Dicke model of 2 + 2 qubits with a direct dipole coupling

Qubits with Pauli matrices X, Y, Z form groups of N = 2 and 2, and Σₛ sums over group s. They couple to an untruncated mode through q = a + a† and yₛ = ΣₛXᵢ/√Nₛ. In units of a's quantum,
H = a†a + 0.5Σ₁Zᵢ + 0.75Σ₂Zᵢ + 0.4qy₁ + 0.2qy₂ + 0.5y₁y₂.
Enclose the ground energy E over all spin sectors, and ⟨q²⟩.

Bounds and percentage ranges are rounded outwards (lower ends down, upper ends up), and product states' energies are rounded up. Gaps and percentage errors come from the printed numbers.

With |A|² = A†A, a†a = |a − a†|²/4 + q²/4 − 1/2, so the commuting coordinates x = (q, y₁, y₂) have the potential xᵀKx/4, with K = [1, 0.8, 0.4; 0.8, 0, 1; 0.4, 1, 0]. The qubits' splittings are Δ = 1, 1.5. If each group were an oscillator (Holstein–Primakoff), the squared frequencies would be the eigenvalues of diag(1, 1, 1.5)(K + diag(0, 1, 1.5)), so z³ − 4.25z² + 3.12z − 0.03 = 0 and z ≈ 0.00974, 0.930, 3.31. The unrounded roots estimate E as (Σ√z − 3.5)/2 − 2.5 ≈ −2.8087. A product state with ⟨X⟩ = 0, 0, and each mode in its best Gaussian state, gives E ≤ −2.5000. Ritz's method on 279 permutation-symmetric states about it gives E ≤ −2.6847, a gain of C ≈ 0.185.

From below, subtract |A|²/4 for one operator A on each mode and each qubit, as if the ground state were a Gaussian in x.
For a: A = (a − a†) + 0.92q + 0.42y₁ + 0.12y₂. Its commutator leaves (0.92 − 1)/2 = −0.04.
For a qubit of group 1: A = −icY + 1.16(X − y₁/√2) + (0.36q + 0.96y₁ + 0.37y₂)/√2. Its own X has the weight 1.16 + (0.96 − 1.16)/2 = 1.06, so c = 1/1.06 ≈ 0.943396 makes the commutator supply 0.5Z. In the sum over the group, Σ(X − y/√N)² = N − y² and its cross terms cancel, so the group costs 2(c² + 1.16²)/4 ≤ 1.1178.
For a qubit of group 2: A = −icY + 1.29(X − y₂/√2) + (0.13q + 0.49y₁ + 1.22y₂)/√2. Its own X has the weight 1.29 + (1.22 − 1.29)/2 = 1.255, so c = 1.5/1.255 ≈ 1.1952, and the cost is 2(c² + 1.29²)/4 ≤ 1.5464.
Let W's rows be the linear forms in x that end each A. What is left of K is
K + diag(0, 1.16², 1.29²) − WᵀW = [0.0071, 0.0043, −0.0022; 0.0043, 0.0075, −0.0034; −0.0022, −0.0034, 0.0244].
That is positive semidefinite, with the nonzero pivots 0.0071, 0.0049, 0.023, so E ≥ −0.04 − 1.1178 − 1.5464 = −2.7042.

With more digits, and with parts of W left out:
restriction | lower bound | gap/C | time
no x in the mode's A (adiabatic) | −3.109 | 2.3 | 10 ms
W diagonal | −3.314 | 3.4 | 10 ms
no q in the qubits' A | −2.776 | 0.49 | 10 ms
no y in the mode's A | −2.770 | 0.46 | 10 ms
no restriction | −2.6931 | 0.045 | 10 ms
The oscillator estimate is too low by 62% to 68% of C.

Re-optimized squares give H + 0.05q² ≥ −2.6324 and H − 0.05q² ≥ −2.7659. Subtracting E ≤ −2.6847 and dividing shows 1.046 ≤ ⟨q²⟩ ≤ 1.624 in the ground state, where a's vacuum has 1.

With one thing changed, and C taken afresh in each row:
change | product state's ⟨X⟩ | its energy | oscillator estimate | E | gap/C
mode–qubit couplings × 0.25 | 0, 0 | −2.5000 | −2.6402 | [−2.6132, −2.6104] | 0.025
× 0.5 | 0, 0 | −2.5000 | −2.6603 | [−2.6276, −2.6240] | 0.029
× 0.75 | 0, 0 | −2.5000 | −2.7012 | [−2.6531, −2.6480] | 0.034
× 1.5 | 0.748, −0.18 | −2.585 | unstable | [−2.848, −2.818] | 0.13
× 2 | 0.926, 0.281 | −3.012 | unstable | [−3.266, −3.163] | 0.68
each N × 4 | 0, 0 | −10.000 | −10.309 | [−10.240, −10.227] | 0.057
each N × 20 | 0, 0 | −50.000 | −50.309 | [−50.278, −50.266] | 0.045